Ground-state bootstrap of an anharmonic well in a magnetic field

A spinless particle of unit mass and charge moves in ℝ², with ħ = 1, in a uniform field B = 2 across the plane. H = ½(p − A)² + V, with A = ½B(−y, x) and
  V = x⁴ + 2y² + 0.25y⁴ − y − 0.5y³.
Bound the ground energy E₀ on both sides.

Bounds, including those on V and trial energies, are rounded outwards (lower ones down, upper ones up). Widths, growth factors and percentages come from the printed numbers, and keep two significant digits.

Expanded,
  H = 0.5p_x² + 0.5p_y² − xp_y + yp_x + x⁴ + 0.25y⁴ − 0.5y³ + 0.5x² + 2.5y² − y.
Means are averaged over the symmetry x → −x with complex conjugation. The equations of motion are
  i[H, x] = p_x + y
  i[H, y] = p_y − x
  i[H, p_x] = p_y − 4x³ − x
  i[H, p_y] = −p_x − y³ + 1.5y² − 5y + 1
and stationarity gives
  O = x: ⟨p_x⟩ + ⟨y⟩ = 0
  O = p_y: −⟨p_x⟩ − ⟨y³⟩ + 1.5⟨y²⟩ − 5⟨y⟩ + 1 = 0
  O = xy: ⟨xp_y⟩ + ⟨yp_x⟩ − ⟨x²⟩ + ⟨y²⟩ = 0
  O = xp_x: ⟨p_x²⟩ + ⟨xp_y⟩ + ⟨yp_x⟩ − 4⟨x⁴⟩ − ⟨x²⟩ = 0
  O = yp_y: ⟨p_y²⟩ − ⟨xp_y⟩ − ⟨yp_x⟩ − ⟨y⁴⟩ + 1.5⟨y³⟩ − 5⟨y²⟩ + ⟨y⟩ = 0
No operator lowers the ground energy, so ⟨O†[H, O]⟩ ≥ 0:
  O = x − iy: −⟨xp_y⟩ + ⟨yp_x⟩ + ⟨x²⟩ + ⟨y²⟩ + 1 ≥ 0
  O = p_x + ip_y: −⟨p_x²⟩ − ⟨p_y²⟩ + 4⟨x³p_y⟩ − ⟨y³p_x⟩ + 1.5⟨y²p_x⟩ + ⟨xp_y⟩ − 5⟨yp_x⟩ + ⟨p_x⟩ + 6⟨x²⟩ + 1.5⟨y²⟩ − 1.5⟨y⟩ + 3 ≥ 0
  O = p_x − ip_y: ⟨p_x²⟩ + ⟨p_y²⟩ − 4⟨x³p_y⟩ + ⟨y³p_x⟩ − 1.5⟨y²p_x⟩ − ⟨xp_y⟩ + 5⟨yp_x⟩ − ⟨p_x⟩ + 6⟨x²⟩ + 1.5⟨y²⟩ − 1.5⟨y⟩ + 3 ≥ 0
  O = p_x − ix: −⟨p_x²⟩ + ⟨xp_y⟩ − ⟨yp_x⟩ − 4⟨x⁴⟩ + 5⟨x²⟩ + 1 ≥ 0
  O = p_y − iy: −⟨p_y²⟩ + ⟨xp_y⟩ − ⟨yp_x⟩ − ⟨y⁴⟩ + 1.5⟨y³⟩ − 3.5⟨y²⟩ − 0.5⟨y⟩ + 3 ≥ 0

The lowest Landau level and V ≥ −0.133, which a sum of squares proves, give E₀ ≥ 0.867. With mixed moments, H equals 1.55 + v†Gv, where the positive pivots of G's Gaussian elimination show that it is a sum of squares:
  v = (ip_y, p_x, y², x², y, ix, 1), G = [0.5, 0.272, −0.042, 0, 1.09, −0.5, −0.24; 0.272, 0.5, 0, 0, 0.5, −0.77, 0; −0.042, 0, 0.25, 0, −0.25, 0.01, −0.002; 0, 0, 0, 1, 0, 0, −0.354; 1.09, 0.5, −0.25, 0, 2.504, −0.958, −0.542; −0.5, −0.77, 0.01, 0, −0.958, 1.208, 0.055; −0.24, 0, −0.002, −0.354, −0.542, 0.055, 0.31], pivots ≈ 0.50, 0.35, 0.24, 1.0, 0.0084, 0.0034, 0.016
So E₀ ≥ 1.55.

By themselves, squares O†O with O above weight 2 add nothing, since their leading terms can't cancel. They count in the rows that impose both ⟨O†O⟩ ≥ 0 and ⟨O†[H, O]⟩ ≥ 0. The weights are 1 for x and y and 2 for each momentum. The table has the least and greatest ⟨H⟩ that the constraints allow, for all O up to a weight, from exactly checked semidefinite duals. The width between them is relative to E₀ − min V ≈ 1.89.

constraints | free moments | lower | upper | width | seconds
squares only | 16 | 1.56 | none | — | 0.01
both, weight 2 | 13 | 1.56 | 2.06 | 0.26 | 0.02
both, weight 3 | 27 | 1.7530 | 1.772 | 0.010 | 0.06
both, weight 4 | 43 | 1.7544892 | 1.75462 | 6.9×10⁻⁵ | 0.3
both, weight 5 | 70 | 1.75449473 | 1.75449481 | 4.2×10⁻⁸ | 2

A trial state with 46 oscillator states a mode gives E₀ ≤ 1.75449475. With constraints left out at weight 3, each bound's distance from the opposite end of the best interval, [1.75449473, 1.75449475], grows by the factor in brackets:

restriction | lower | upper
momenta appear in no product | 1.7487 (×3.9) | 2.06 (×17)
no O above weight 2 mixes variables | 1.7519 (×1.7) | 1.774 (×1.1)
⟨O†[H, O]⟩ ≥ 0 only to weight 2, stationarity kept | 1.56 (×130) | 2.06 (×17)
⟨O†O⟩ only to weight 2 | 1.62 (×90) | 2.06 (×17)

With ⟨H⟩ at most the trial state's energy, the constraints bound other means, beside uncertified values.

mean of | certified at weight 3 | an optimum with squares only
L = xp_y − yp_x | [0.1002, 0.1032] | 0.13
x² + y² | [0.5772, 0.5805] | 0.67
y | [0.30885, 0.30916] | 0.31
x² − y² | [−0.0536, −0.0496] | 0.035
(x² + y²)² | [0.6352, 0.6431] | 0.54

The trial states (x + iy)ᵐ exp(−(x² + y²)/4v) have energies
  m = 0: 0.25/v + 3v + 3.75v² ≤ 1.976 at v = 0.23
  m = 1: 0.5/v − 1 + 6v + 11.25v² ≤ 3.138 at v = 0.21
At B = 0, weight 3 and a trial state put the ground energy in [1.5010, 1.5031], so the diamagnetic shift is in [0.25139, 0.25350]. Keeping the zero-field state adds B²⟨x² + y²⟩/8 ≈ 0.3166, which is 25% above the shift's upper bound. In other fields, at weight 3:

B | E₀ | ⟨xp_y − yp_x⟩
1 | [1.566, 1.591] | [0.0490, 0.0582]
3 | [2.035, 2.050] | [0.144, 0.163]
4 | [2.385, 2.396] | [0.191, 0.212]